Two strictly correlated electrons in a dot of 8 squares

In the continuous plane, the density ρ is constant on unit squares, listed with their lowest corners: A (3,0) 0.2, B (4,0) 0.2, C (0,1) 0.2, D (2,1) 0.6, E (3,1) 0.3, F (4,1) 0.2, G (5,1) 0.1, H (3,2) 0.2. Pairs at distance d repel with w = 1/d. V is the least mean repulsion of any plan, a joint distribution of the 2 positions with density ρ.

Bounds on V are rounded outwards (lower ones down, upper ones up). Gaps come from the printed numbers.

With ∫rρ = (6.4, 2.8) and ∫r²ρ ≈ 28.33, the mean d² of a pair is at most about 2(28.33 − 48.8/2) = 7.86, which would need a fixed centre of mass. As w is falling and convex in d², V ≥ 0.356.

A plan on cell centres becomes a continuous one, with the same distances, when all particles slide together across their cells. This one gives V ≤ 0.490:
probability | cells | d² | repulsion, rounded
0.2 | AH | 4 | 0.500
0.2 | BD | 5 | 0.447
0.2 | CE | 9 | 0.333
0.1 | DE | 1 | 1.000
0.2 | DF | 4 | 0.500
0.1 | DG | 9 | 0.333

For a lower bound, take any plan and round each coordinate up or down at random, independently and without bias, to a mesh of spacing h. That adds a variance of h²/6 on average, so if w″ ≤ κ the repulsion rises by at most κh²/6 for each pair and axis, or κh²/3 in all. Lowering 1/d to (3c² − d²)/(2c³) for d < c makes κ = 2/c³. Whatever the plan, each cell's weight goes equally to its corners, giving node occupations m. So for any potential u on the nodes, the rounded plan costs at least the mesh bound, Σmu + min(repulsion − Σu), minimized over all their configurations. For h = 1 and c = 2.4, with an optimal u rounded:
y = 0, x = 3, 4, 5: m = 0.05, 0.1, 0.05; u = 0.199, 0.183, 0.092
y = 1, x = 0, 1, 2, 3, 4, 5, 6: m = 0.05, 0.05, 0.15, 0.275, 0.225, 0.125, 0.025; u = 0.007, 0.091, 0.219, 0.327, 0.291, 0.163, 0.055
y = 2, x = 0, 1, 2, 3, 4, 5, 6: m = 0.05, 0.05, 0.15, 0.275, 0.175, 0.075, 0.025; u = 0, 0.074, 0.202, 0.31, 0.274, 0.146, 0.038
y = 3, x = 3, 4: m = 0.05, 0.05; u = 0.182, 0.165
Rounded down, Σmu is 0.4442 and the minimum is −0.0489, with particles at (4, 0) and (3, 2).

Finer meshes, with upper bounds from sliding plans across cells of side h (the best of which stands for V in gap/V), give
h | nodes | c | mesh bound | κh²/3, rounded up | V ≥ | V ≤ | gap/V | time
1 | 19 | 2.4 | 0.395 | 0.049 | 0.346 | 0.490 | 33% | 0.02 s
1/2 | 52 | 2.1 | 0.420 | 0.018 | 0.402 | 0.447 | 10% | 0.03 s
1/3 | 101 | 2.1 | 0.4242 | 0.0080 | 0.4162 | 0.4381 | 5.1% | 0.04 s
1/4 | 166 | 2 | 0.4280 | 0.0053 | 0.4227 | 0.4354 | 2.9% | 0.07 s
1/6 | 344 | 2 | 0.4290 | 0.0024 | 0.4266 | 0.4334 | 1.6% | 0.2 s
1/8 | 586 | 2 | 0.4294 | 0.0014 | 0.4280 | 0.4327 | 1.1% | 0.5 s

Averages over the finest plan (uncertified):
one electron in | its partner's position | distance
A, around (3.5, 0.5) | (3.1, 2.3) | 2.1
B, around (4.5, 0.5) | (2.7, 1.8) | 2.3
C, around (0.5, 1.5) | (3.5, 1.5) | 3.1
D, around (2.5, 1.5) | (4.5, 1.2) | 2.2
E, around (3.5, 1.5) | (1.5, 1.4) | 2.7
F, around (4.5, 1.5) | (2.4, 1.4) | 2.2
G, around (5.5, 1.5) | (2.9, 1.4) | 2.7
H, around (3.5, 2.5) | (3.2, 0.6) | 2.0